Free energy of a spin-1/2 Heisenberg cluster on an antiprism over a 6-gon

Quantum spins a, b, c, d, e, f, g, h, i, j, k, l of size 1/2 have H = ΣJ S·S′ = a·b + a·l + b·c + c·d + d·e + e·f + f·g + g·h + h·i + i·j + j·k + k·l + 2 (a·c + a·k + b·d + b·l + c·e + d·f + e·g + f·h + g·i + h·j + i·k + j·l). With ħ and Boltzmann's constant 1, bound F = −T ln Z at T = 3.

Bounds are rounded outwards (lower ones down, upper ones up), and the gaps between them come from the printed numbers.

There are 2¹² = 4096 states. With X = S(S + 1) = 3/4, the means mₙ of Hⁿ over them are m₁ = 0, m₂ = ΣJ²XX′/3 = (12×(3/4)² + 12×4×(3/4)²)/3 = 45/4 and, with twelve triangles, m₃ = (2/3)ΣΠ(JX) − ΣJ³XX′/6 = (2/3)(12×27/32) − (243/4)/6 = −27/8. Exact integer traces give the next ones as 10953/32, −10395/32, 506889/32, −3697281/128.

Adding angular momenta, b·(a + c) ≥ −1, 2 c·(a + e) ≥ −2, 2 k·(a + i) ≥ −2, l·(a + k) ≥ −1, 2 d·(b + f) ≥ −2, 2 l·(b + j) ≥ −2, d·(c + e) ≥ −1, f·(e + g) ≥ −1, 2 g·(e + i) ≥ −2, 2 h·(f + j) ≥ −2, h·(g + i) ≥ −1 and j·(i + k) ≥ −1, so H ≥ −18. Parallel spins give the ceiling 9.

Z/4096 is the mean over the spectrum of φ(x) = exp(−(1/3)x), whose derivatives alternate in sign. A Gauss, Radau or Lobatto rule replaces the spectrum by a few weighted nodes with the same first K moments. It fixes none, one or both of those two ends as nodes, and the others are the roots of an orthogonal polynomial. By Hermite's remainder it overestimates Z if it has a node at −18, and otherwise underestimates it.
K = 2: Radau gives (5/149) φ(−18) + (144/149) φ(5/8) ≈ 13.54 + 0.78, so F ≥ −32.939.
   Radau gives (36/41) φ(−5/4) + (5/41) φ(9) ≈ 1.332 + 0.006, so F ≤ −25.826.
K = 3: Lobatto gives 0.01154 φ(−18) + 0.9004 φ(−87/134) + (683/7758) φ(9) ≈ 4.656 + 1.118 + 0.004, so F ≥ −30.216.
   Gauss, from the roots of 20x² + 6x − 225, gives 0.4777 φ((−3 − 3√501)/20) + 0.5223 φ((−3 + 3√501)/20) ≈ 1.538 + 0.179, so F ≤ −26.575.
K = 4: Radau, from the roots of 5464x² − 4468x − 57653, gives 0.002129 φ(−18) + 0.5554 φ(−2.865) + 0.4425 φ(3.683) ≈ 0.859 + 1.443 + 0.130, so F ≥ −27.620.
   Radau, from the roots of 1288x² + 3440x − 10673, gives 0.32415 φ(−4.5087) + 0.64522 φ(1.8379) + 0.03063 φ(9) ≈ 1.4570 + 0.3497 + 0.0015, so F ≤ −26.730.
K = 5: Lobatto, from the roots of x² + 1.604x − 8.979, gives 0.0007463 φ(−18) + 0.3940 φ(−3.904) + 0.5815 φ(2.300) + 0.02380 φ(9) ≈ 0.301 + 1.448 + 0.270 + 0.001, so F ≥ −27.063.
   Gauss, from the roots of x³ + 0.8579x² − 30.17x − 6.276, gives 0.1638 φ(−5.840) + 0.6268 φ(−0.2071) + 0.2094 φ(5.189) ≈ 1.147 + 0.672 + 0.037, so F ≤ −26.808.
K = 6: Radau, from the roots of x³ − 0.64200x² − 28.941x + 9.5497, gives 0.0001902 φ(−18) + 0.21656 φ(−5.2349) + 0.6147 φ(0.3288) + 0.1685 φ(5.548) ≈ 0.0767 + 1.2400 + 0.5509 + 0.0265, so F ≥ −26.870.
   Radau, from the roots of x³ + 4.2646x² − 21.069x − 34.506, gives 0.098604 φ(−6.6521) + 0.54447 φ(−1.3777) + 0.3451 φ(3.765) + 0.01187 φ(9) ≈ 0.9055 + 0.8618 + 0.0984 + 0.0006, so F ≤ −26.825.

Twenty traces took 38 s. Gaps are relative to −T ln 4096 − F, which is 1.88 at the last row's midpoint, and K = 11 is skipped.
K | F ≥ | F ≤ | gap
6 | −26.870 | −26.825 | 2.4%
7 | −26.8394 | −26.8301 | 0.49%
8 | −26.8328 | −26.8311 | 0.090%
9 | −26.83161 | −26.83135 | 0.014%
10 | −26.831432 | −26.831390 | 0.0022%
12 | −26.83139835 | −26.83139757 | 4.1×10⁻⁵%
For the lower bound at K = 6, the bond-by-bond floor −27 gives −26.976, and the floor −11.32 from a certified diagonalization gives −26.843.

The susceptibility has χT = tr M²e^(−H/T)/Z, with M = ΣSᶻ. The same rules bound that trace, on the spectrum weighted by M², and it is divided by the opposite bound on Z. The mean of M² over all states is ΣX/3 = 3, that of M²H is (2/9)ΣJXX′ = 9/2, and higher powers of H give 159/4, 1143/8, 43137/32, 425283/64. With K = 12:
T | F ≥ | F ≤ | χT ≥ | χT ≤
12 | −100.285 | −100.284 | 2.645 | 2.646
6 | −50.853 | −50.852 | 2.331 | 2.332
3 | −26.832 | −26.831 | 1.815 | 1.816
3/2 | −16.042 | −16.039 | 1.132 | 1.136
3/4 | −13.21 | −12.15 | 0.12 | 3.25